Certifying the spin gap of a C₁₂H₁₂ hydrocarbon with one hexagon in the Pariser–Parr–Pople model

The molecule is C₁₂H₁₂, with the SMILES C=CC1=CC(=C)C=C(C=C)C1=C. Its 12 carbons, numbered in that order, have one π orbital each, and the 12 bonds are 1–2–3–4–5–6, 7–8–9–10, 11–12, 3–11, 5–7 and 8–11. The Hamiltonian is H = −t Σ hᵢⱼ + U Σ nᵢ↑nᵢ↓ + Σ Vᵢⱼ(nᵢ − 1)(nⱼ − 1), where hᵢⱼ = Σσ (c†ᵢσ cⱼσ + h.c.) hops along a bond. Here t = 2.4 eV and U = 11.26 eV. The geometry is idealized as flat, with bonds of 1.4 Å, regular rings, radial bonds from the rings and 120° angles in the chains; 1–2–3–11 and 11–8–9–10 are trans. The last sum has each pair of atoms once. At r Å apart, Vᵢⱼ is Ohno's form U/√(1 + (Ur/14.4)²) rounded to 0.01 eV, which at the shortest distances gives 7.59 eV at 1.40 Å, 5.25 eV at 2.425 Å and 4.68 eV at 2.80 Å.

For 12 π electrons in this finite lattice model, E(S) is the lowest energy with total spin S. Which spin lies lowest, and by how much?

Bounds are rounded outwards (lower ones down, upper ones up). Gaps and percentages come from the rounded numbers.

The Hückel levels are ±5.617, ±3.883, ±3.755, ±2.400, ±1.483 and ±0.655 eV, so 12 free electrons close a shell below a gap of 1.310 eV. Atom by atom, the frontier orbitals are (0.25, 0.07, −0.23, −0.27, 0.16, 0.58, −0.27, −0.23, 0.07, 0.25, 0.14, 0.50) at −0.655 eV and (0.25, −0.07, −0.23, 0.27, 0.16, −0.58, 0.27, −0.23, −0.07, 0.25, −0.14, 0.50) at 0.655 eV. Atoms 1, 3, 5, 8, 10 and 12 form one sublattice, against six in the other, so Ovchinnikov's rule suggests S = 0. The table has the first four of the seven possible spins.

S | multiplets | free electrons | E(S) ≤ (Lanczos vector)
0 | 226,512 | −35.59 | −25.292
1 | 382,239 | −34.28 | −24.437
2 | 196,625 | −31.31 | −22.125
3 | 44,044 | −26.51 | −18.793

The trial states suggest Δ = E(1) − E(0) ≈ 0.855 eV, but a positive lower bound on Δ needs a lower bound on E(1) above −25.292 eV. We minimize ⟨H⟩ over moments for which ⟨A†B⟩ is a positive semidefinite matrix, and verify the dual solution in interval arithmetic. The sector enters as ⟨A†Z⟩ = 0 for Z = Σnᵢ − 12 and the total Sᶻ − S and S⁺, which annihilate a multiplet's top state. Moments are averaged over particle–hole conjugation and the symmetry (1↔10, 2↔9, 3↔8, 4↔7). Rung 0 draws A and B from 1, cᵢσ, nᵢ, nᵢ↑nᵢ↓, cᵢ↑cᵢ↓ and the spins Sᵢ, and each later rung adds a family, all together with adjoints, spin-rotated images and i ↔ j.

rung | added | moments | seconds | E(0) ≥ | E(1) ≥ | Δ ≥ | Δ ≤
0 | – | 180 and 316 | 0.2 | −35.588 | −34.278 | −8.986 | 11.151
1 | nᵢ↓cᵢ↑ on the 12 atoms | 232 and 426 | 0.3 | −30.072 | −29.316 | −4.024 | 5.635
2 | c†ᵢσ cⱼσ′ and cᵢσ cⱼσ′ on the 12 bonds | 483 and 1015 | 1.9 | −26.914 | −26.018 | −0.726 | 2.477
3 | Sᶻᵢcⱼ↑ + S⁻ᵢcⱼ↓ on the 12 bonds | 658 and 1370 | 3.0 | −26.355 | −25.566 | −0.274 | 1.918
4 | nᵢcⱼ↑ on the 12 bonds | 935 and 1936 | 7.3 | −26.059 | −25.258 | 0.034 | 1.622
5 | c†ⱼ↓cᵢ↑cᵢ↓ on the 12 bonds | 1314 and 2706 | 16 | −25.940 | −25.126 | 0.166 | 1.503

Rung 4 is the first to prove Δ > 0, and the last bracket is 156% as wide as the expected gap. For the other spins, rung 2 without the condition on S⁺ gives E(S) ≥ −23.649 eV for all S ≥ 2. So the ground state is a singlet, as the sublattice count suggested, and these bounds put every other spin at least 0.166 eV higher. The differences of each rung's two lower bounds, 0.756, 0.896, 0.789, 0.801 and 0.814 eV from rung 1 on, are only estimates. At rung 4, a rotation-invariant mixture with only ⟨S²⟩ ≥ 2 has 935 moments and gives E(1) ≥ −26.062 eV, a loss of 0.804 eV. Keeping Sᶻ = 1 but dropping the condition on S⁺ gives −25.260 eV, a loss of 0.002 eV.

Some uncertified moments at rung 5, beside the symmetry-averaged trial states', are:

moment | S = 0, optimum | S = 0, trial | S = 1, optimum | S = 1, trial
⟨Sᶻ₁⟩ | 0.000 | 0.000 | 0.073 | 0.056
⟨Sᶻ₂⟩ | 0.000 | 0.000 | −0.009 | −0.020
⟨Sᶻ₃⟩ | 0.000 | 0.000 | 0.055 | 0.059
⟨Sᶻ₄⟩ | 0.000 | 0.000 | 0.079 | 0.058
⟨Sᶻ₅⟩ | 0.000 | 0.000 | −0.010 | −0.009
⟨Sᶻ₆⟩ | 0.000 | 0.000 | 0.351 | 0.387
⟨Sᶻ₁₁⟩ | 0.000 | 0.000 | −0.012 | −0.024
⟨Sᶻ₁₂⟩ | 0.000 | 0.000 | 0.276 | 0.337
⟨h₁₂⟩ | 1.682 | 1.721 | 1.613 | 1.696
⟨h₂₃⟩ | 0.787 | 0.733 | 0.847 | 0.758
⟨h₃₄⟩ | 1.367 | 1.436 | 1.157 | 1.179
⟨h₃,₁₁⟩ | 0.859 | 0.786 | 0.980 | 1.006
⟨h₄₅⟩ | 0.938 | 0.868 | 1.094 | 1.124
⟨h₅₆⟩ | 1.306 | 1.397 | 0.978 | 0.899
⟨h₁₁,₁₂⟩ | 1.401 | 1.472 | 1.142 | 1.061
electrons per orbital at −1.483 | 1.878 | 1.894 | 1.799 | 1.864
electrons per orbital at −0.655 | 1.626 | 1.693 | 1.109 | 1.062
electrons per orbital at 0.655 | 0.374 | 0.307 | 0.891 | 0.938
electrons per orbital at 1.483 | 0.122 | 0.106 | 0.201 | 0.136

For the plain Hubbard model on the same graph, in units of t, the first rungs give these lower bounds on Δ.

model | E(0) ≤ | E(1) ≤ | difference | rung 1 | rung 2 | rung 3 | rung 4
Hubbard, U = 1t | −12.099 | −11.705 | 0.394 | 0.196 | 0.205 | 0.306 | 0.328
Hubbard, U = 2t | −9.892 | −9.583 | 0.309 | −0.213 | −0.172 | 0.098 | 0.130
Hubbard, U = 4t | −6.809 | −6.578 | 0.231 | −0.760 | −0.661 | −0.152 | −0.121